The best order of 6 unequal ions in a linear harmonic trap

6 classical particles move on the x axis: 2 of kind A (charge q = 3, trap energy 0.5x²), 1 of kind B (charge q = 4, trap energy 0.5x²), 2 of kind C (charge q = 6, trap energy 0.5x²) and 1 of kind D (charge q = 9, trap energy 0.5x²). A pair at distance r adds qq′/r. Find the order in the ground state, and enclose its energy E₀.

Bounds, including the cost of other orders, are rounded outwards (lower ones down, upper ones up), and the closest rival's energy down and its slack up. Percentages come from the printed bounds.

Clusters first. Write each trap energy as kx²/2. The k total 6, so Lagrange's identity bounds the trap energy below by Σ_pairs kk′r²/12, and each pair can be minimized alone.
pair | number | energy | best r | minimum
AA | 1 | (1/12)r² + 9/r | 3.78 | 3.5717
AB | 2 | (1/12)r² + 12/r | 4.16 | 4.3267
AC | 4 | (1/12)r² + 18/r | 4.762 | 5.6696
AD | 2 | (1/12)r² + 27/r | 5.451 | 7.4293
BC | 2 | (1/12)r² + 24/r | 5.241 | 6.8683
BD | 1 | (1/12)r² + 36/r | 6 | 9.0000
CC | 1 | (1/12)r² + 36/r | 6 | 9.0000
CD | 2 | (1/12)r² + 54/r | 6.868 | 11.7933
So E₀ ≥ 105.08. The sum of a triple's three such pair energies has the minimum (certified as below) AAB 13.470 (×1), AAC 16.163 (×2), AAD 19.687 (×1), BAC 18.053 (×4), BAD 21.903 (×2), CAC 21.430 (×2), CAD 25.874 (×4), CBC 24.497 (×1), CBD 29.341 (×2), CCD 35.730 (×1). Each pair lies in 4 triples, and dividing the total by 4 gives E₀ ≥ 111.69. The 15 clusters of 4, divided by 6, give 117.92. The 6 clusters of 5, divided by 4, give 123.62.

In a fixed order each pair energy is convex in x′ − x, so it lies above its tangent at trial positions, a constant force qq′/r². The particles then decouple. With G the net force on one from the others, minimizing kx²/2 − Gx gives E ≥ E_trial − Σ (kx − G)²/(2k) for that whole order. Take CCAABD at −5.84, −2.84, −0.73, 0.82, 2.63, 5.96. For each later particle, a row gives the distance, the pair energy and the force on that particle.
C₁ | 3, 12, 4 | 5.11, 3.5225, 0.6893 | 6.66, 2.7027, 0.4058 | 8.47, 2.8335, 0.3345 | 11.8, 4.5763, 0.3878
C₂ | 2.11, 8.5308, 4.043 | 3.66, 4.918, 1.3437 | 5.47, 4.3876, 0.8021 | 8.8, 6.1364, 0.6973
A₃ | 1.55, 5.8065, 3.7461 | 3.36, 3.5714, 1.0629 | 6.69, 4.0359, 0.6033
A₄ | 1.81, 6.6298, 3.6629 | 5.14, 5.2529, 1.022
B₅ | 3.33, 10.8108, 3.2465
particle | G | kx | slack
C₁ | −5.8174 | −5.84 | 0.000255
C₂ | −2.8861 | −2.84 | 0.00106
A₃ | −0.68 | −0.73 | 0.00125
A₄ | 0.8107 | 0.82 | 4.32×10⁻⁵
B₅ | 2.6159 | 2.63 | 9.94×10⁻⁵
D₆ | 5.9569 | 5.96 | 4.81×10⁻⁶
The rows' pair energies sum to 25.635 + 23.9728 + 13.4138 + 11.8827 + 10.8108, and the trap adds 42.9075. The minimum for CCAABD is therefore in [128.6198, 128.6226].

trial for CCAABD | lower | upper | gap/E₀
equal spacing 2.4 from −6, matched to the equilibrium | 90 | 135 | 35%
equilibrium rounded to 0.1 | 128.49 | 128.65 | 0.12%
equilibrium rounded to 0.01 | 128.6198 | 128.6226 | 0.0022%
equilibrium rounded to 0.001 | 128.622353 | 128.622388 | 2.7×10⁻⁵%
Measured from the final upper bound, the cluster bounds leave 18%, 13%, 8.3% and 3.9%.

The closest rival, CBAACD, taken at −5.54, −2.82, −1.03, 0.51, 2.63, 6.25, has the unbalanced forces −0.008, −0.009, 0.012, 0.034, −0.055, 0.026, so it can't go below its energy less its slack, 129.011 − 0.003 = 129.008. Certifying all 90 orders (up to reflection) at their equilibria, in interval arithmetic, took 0.2 s. The table has the lowest 14 and the highest two.
rank | order | spacings | E, at least
1 | CCAABD | 2.99, 2.12, 1.55, 1.81, 3.33 | 128.622385
2 | CBAACD | 2.72, 1.79, 1.54, 2.11, 3.63 | 129.011
3 | CCABAD | 2.99, 2.12, 1.71, 1.77, 3.17 | 129.306
4 | CCBAAD | 2.98, 2.29, 1.70, 1.62, 3.17 | 129.409
5 | CABACD | 2.57, 1.74, 1.71, 2.12, 3.62 | 129.81
6 | CAABCD | 2.57, 1.59, 1.68, 2.29, 3.62 | 130.03
7 | CACABD | 2.57, 1.99, 1.98, 1.82, 3.32 | 130.71
8 | CBCAAD | 2.71, 2.22, 1.97, 1.62, 3.17 | 130.71
9 | CBACAD | 2.71, 1.80, 1.97, 2.03, 3.18 | 130.72
10 | CAACBD | 2.57, 1.60, 1.95, 2.25, 3.32 | 131.06
11 | CACBAD | 2.56, 1.99, 2.16, 1.77, 3.16 | 131.49
12 | CABCAD | 2.56, 1.74, 2.15, 2.03, 3.17 | 131.61
13 | BCAACD | 2.45, 2.11, 1.55, 2.11, 3.62 | 132.58
14 | CBAADC | 2.72, 1.79, 1.55, 2.49, 3.33 | 133.90
89 | ABDCCA | 1.82, 2.42, 2.84, 2.51, 2.04 | 152.72
90 | ABCDCA | 1.82, 2.11, 2.81, 2.85, 2.03 | 153.04
The first equilibrium's energy is at most 128.622386. So 128.622385 ≤ E₀ ≤ 128.622386, and the ground state is CCAABD. Any inequivalent order costs at least 0.38 more, about 0.30% of E₀.